Binary alloy on the honeycomb lattice, with V₁, V₃ and Y

The infinite honeycomb lattice consists of the integer points (x, y) with x − y not divisible by 3, with metric R² = x² + xy + y². Each site has an occupation n = 0 or 1, and H = Σ V nᵢnⱼ + Σ Y nᵢnⱼnₖnₗ, counting each pair once, with couplings labelled by symmetry class. A solute atom has n = 1, and a host atom n = 0. Y acts on every image of the 4-site cluster (1,0), (2,0), (0,1), (0,2) (3 per site).

class | R² | example | pairs per site
1 | 1 | (1,0) to (0,1) | 3/2
3 | 4 | (−1,0) to (1,0) | 3/2

Bound the least energy per site E₀ at each concentration θ from 0 to 1/2, for (V₁, V₃, Y) = (6, −1, 1).

With spatial averages θ = ⟨n⟩, P = ⟨nᵢnⱼ⟩ and U = ⟨nᵢnⱼnₖnₗ⟩, the energy per site is E = (3/2)V₁P₁ + (3/2)V₃P₃ + 3YU. An inequality that holds in every state of a small cluster can be averaged over all the cluster's symmetry images. That makes it a linear constraint on these moments in any configuration, periodic or not. Below, a, b, c, … are the values on a cluster's sites, in order, and brackets give the classes of their pairs. Coexisting domains of two structures attain the chord between their points (θ, E). Kanamori's method proves a chord to be E₀ by writing E minus the chord as a sum of nonnegative terms.

For (6, −1, 1), E = 9P₁ − (3/2)P₃ + 3U. A search of periodic cells suggests these structures, with moments (θ, P₁, P₃, U):
I: the pure host; (0, 0, 0, 0); E = 0
II: solute atoms only at (0,1), (2,1), with periods (2,2), (−2,4) (8-site 2×2 cell); (1/4, 0, 1/4, 0); E = −3/8
III: solute atoms only at (0,−1), (5,0), (0,1), (2,1), (1,3), (1,5), with periods (3,3), (−3,6) (18-site 3×3 cell); (1/3, 0, 2/9, 0); E = −1/3
IV: solute atoms only at (2,−2), (0,−1), (−2,0), (2,0), (4,0), (0,1), (5,1), (−2,2), (1,2), (3,2), (−1,3), (0,4), with periods (4,4), (−4,8) (32-site 4×4 cell); (3/8, 0, 3/16, 0); E = −9/32
V: solute atoms only at (1,−3), (2,−2), (0,−1), (−2,0), (2,0), (4,0), (8,0), (−6,1), (0,1), (5,1), (−2,2), (1,2), (3,2), (−1,3), (4,3), (−3,4), (0,4), (2,4), (1,6), (1,8), with periods (5,5), (−5,10) (50-site 5×5 cell); (2/5, 0, 4/25, 0); E = −6/25
VI: solute atoms only at (0,−8), (1,−7), (2,−6), (3,−5), (0,−4), (4,−4), (−2,−3), (1,−3), (5,−3), (−1,−2), (2,−2), (−3,−1), (0,−1), (4,−1), (6,−1), (−5,0), (−2,0), (2,0), (7,0), (−4,1), (0,1), (3,1), (5,1), (8,1), (−6,2), (−2,2), (1,2), (6,2), (−4,3), (−1,3), (2,3), (4,3), (−3,4), (0,4), (5,4), (−2,5), (1,5), (3,5), (−1,6), (0,7), (2,7), (1,9), with periods (−6,12), (9,6) (96-site cell); (7/16, 0, 1/9, 0); E = −1/6
VII: solute atoms only where x − y ≡ 1 mod 3 (2-site cell); (1/2, 0, 0, 0); E = 0

On the pair a (−1,0), b (1,0) [in class 3], L₁ = ⟨b(1−a)⟩ = θ − P₃ ≥ 0.
Chord I–II is exact, as E + (3/2)θ = (3/2)L₁ + 9P₁ + 3U ≥ 0.
On the 5-site cluster a (1,0), b (2,0), c (−1,1), d (0,1), e (0,2), add these lines, whose means follow the arrows:
  2e − (a + c + d) → −θ
  3ab + ad + cd + de → 6P₁
  −3be → −3P₃
  ac + ce − 2ae → 0, in a further class 2, with R² = 3
  −abde → −U
Over 2⁵ states the least sum is −1, so L₂ = 1 − θ + 6P₁ − 3P₃ − U ≥ 0.
Chord II–III is exact, as E − ((1/2)θ − 1/2) = (1/2)L₂ + 6P₁ + (7/2)U ≥ 0.
On a (0,−1), b (1,−1), c (−1,0), d (1,0), e (2,0), f (−1,1), g (0,1), k (2,1), l (−2,2), m (0,2), add:
  3k + 2m − (b + c) − 2(e + l) − 3(d + f + g) → −10θ
  5gm + 4(bd + cf + dg + fg) + 3(de + fl) + ab + ac + ek → 30P₁
  −ag − 2(bf + cd + em + gk) − 3lm → −12P₃
  2(be + cl) + bg − km − 2(bc + dk) → 0, in class 2
  2dl + al − cm − 2bk → 0, in a further class 4, with R² = 7
  bl − am → 0, in a further class 5, with R² = 9
  el − ak → 0, in a further class 6, with R² = 12
  ck − kl → 0, in a further class 7, with R² = 13
  −(abdg + cdfg) − 2bdfg − 4(degm + fglm) → −12U
Over 2¹⁰ states the least sum is −6, so L₃ = 3 − 5θ + 15P₁ − 6P₃ − 6U ≥ 0.
Chord III–IV is exact, as E − ((5/4)θ − 3/4) = (1/4)L₃ + (21/4)P₁ + (9/2)U ≥ 0.
On a cluster of 13 sites, optimized weights (not listed), checked on all 2¹³ states, give L₄ = 6 − 11θ + 29P₁ − 10P₃ − 14U ≥ 0.
Chord IV–V is exact, as E − ((33/20)θ − 9/10) = (3/20)L₄ + (93/20)P₁ + (51/10)U ≥ 0.
On a (0,2), b (2,0), c (1,0), d (0,1) [bc, cd, da in class 1; ab in 3], one of a = b, b ≠ c, c ≠ d, d ≠ a must fail. Their failure rates obey (2θ − 2P₃) + 3(1 − 2θ + 2P₁) ≥ 1, or L₅ = 1 − 2θ + 3P₁ − P₃ ≥ 0.
Chord V–VI is not proved: E − ((88/45)θ − 839/810) = (47/405)L₄ + (55/162)L₅ + (3739/810)P₁ + (1873/405)U ≥ 0 falls 11/810 short.
Chord VI–VII is not proved: E − ((8/3)θ − 73/54) = (1/27)L₄ + (61/54)L₅ + (245/54)P₁ + (95/27)U ≥ 0 falls 1/54 short, at moments (4/9, 0, 1/9, 0) for which no structure was found.

The formation energies E − (21/2)θ are −3 (II), −23/6 (III), −135/32 (IV), −111/25 (V), −457/96 (VI) and −21/4 (VII). A linear program at fixed θ also bounds E₀, starting from the range that the one-site moment leaves each term alone (Fréchet's inequalities). The table gives its bound at the θ of II, III, IV, V, VI and VII as larger clusters are admitted, and the worst gap there, relative to the 33/16 by which VII beats a random arrangement with the same θ, which has E = 33/16.

θ | 1/4 | 1/3 | 3/8 | 2/5 | 7/16 | 1/2 | gap
each term alone (Fréchet) | −3/8 | −1/2 | −9/16 | −3/5 | −21/32 | −3/4 | 36%
plus L on ≤ 4 sites | −3/8 | −1/2 | −3/8 | −3/10 | −3/16 | 0 | 8.1%
plus L on ≤ 5 sites | −3/8 | −1/3 | −5/16 | −3/10 | −3/16 | 0 | 2.9%
plus L on ≤ 10 sites | −3/8 | −1/3 | −9/32 | −1/4 | −3/16 | 0 | 1.0%
plus L on ≤ 13 sites | −3/8 | −1/3 | −9/32 | −6/25 | −57/320 | 0 | 0.56%

The searches whose results were kept took 2 s.